Proving the ground-state spin of a seven-site cluster with eight bonds as a hopping varies

The seven sites have one orbital each, and the eight bonds are 1–2–3, 4–5, 6–7, 1–3, 1–4, 1–5 and 1–6. The Hamiltonian is H = −t Σ hᵢⱼ + Σ εᵢnᵢ + U Σ nᵢ↑nᵢ↓, where hᵢⱼ = Σσ (c†ᵢσ cⱼσ + h.c.) hops along a bond. Here t = 1 and U = 4, so energies are in units of t. The site energy εᵢ is −2 on sites 2, 3, 4 and 5, and 0 elsewhere.

Let H(λ) be this Hamiltonian with the hopping on 1–2 multiplied by λ. E(S) is the finite model's lowest energy with eight electrons and total spin S. Which spin is lowest at each point of 0.2 ≤ λ ≤ 0.8?

Lower bounds are rounded down, intervals where the spin is proved are rounded inwards, and those that contain a crossing outwards. Percentages come from the printed intervals.

Values on a grid prove nothing in between, but each E is a minimum of functions linear in λ, and so is concave. It therefore lies above the chord through any two lower bounds, between their points, and below the straight line ⟨H(λ)⟩ of any one trial state, whose slope is that state's hopping energy on the scaled bonds per unit λ. The lower bounds below come from verified Cholesky factorizations (the numbers of multiplets are 490 for S = 0 and 588 for S = 1; 0.8 s in all), and the lines from the lowest state at each point, rounded upwards.

λ | E(0) ≥ | line above E(0) | E(1) ≥ | line above E(1) | other spins ≥
0.2 | −10.4426 | −10.3888 − 0.2685λ | −10.4973 | −10.4935 − 0.0184λ | −9.7096
0.4 | −10.5101 | −10.3468 − 0.4079λ | −10.5191 | −10.4372 − 0.2046λ | −9.7482
0.45 | −10.5314 | −10.3314 − 0.4442λ | −10.5306 | −10.4156 − 0.2554λ | −9.7633
0.5 | −10.5545 | −10.314 − 0.4808λ | −10.5447 | −10.3907 − 0.3076λ | −9.7807
0.8 | −10.7323 | −10.1688 − 0.7042λ | −10.6860 | −10.1779 − 0.6349λ | −9.9324

The lines above E(0) from λ = 0.5 and 0.8 meet at λ ≈ 0.64996, at a height of −10.6265. The nearest rival chord, under E(1), is at −10.6153 there and clears both ends too, so S = 0 on that whole interval. Between λ = 0.4 and 0.45, the chord under E(0) minus the line −10.4372 − 0.2046λ above E(1) goes from 0.00894 to −0.00213, which gives S = 1 from 0.4 up to 0.440. The points were chosen one at a time, each near the middle of a long stretch that was still open. Using every interval's chords and the lines from its two ends, they decide this much:

point added | proved | share of the range left open
0.2 and 0.8 | S = 1 on (0.2, 0.317); S = 0 on (0.682, 0.8) | 61%
0.5 | S = 1 on (0.2, 0.353); S = 0 on (0.47, 0.8) | 20%
0.4 | S = 1 on (0.2, 0.437); S = 0 on (0.457, 0.8) | 3.3%
0.45 | S = 1 on (0.2, 0.4449); S = 0 on (0.4468, 0.8) | 0.32%

The triplet and the singlet cross somewhere in 0.4449 ≤ λ ≤ 0.4468. At λ = 0.45 their lines' slopes are −0.2554 and −0.4442, so raising λ favours the singlet.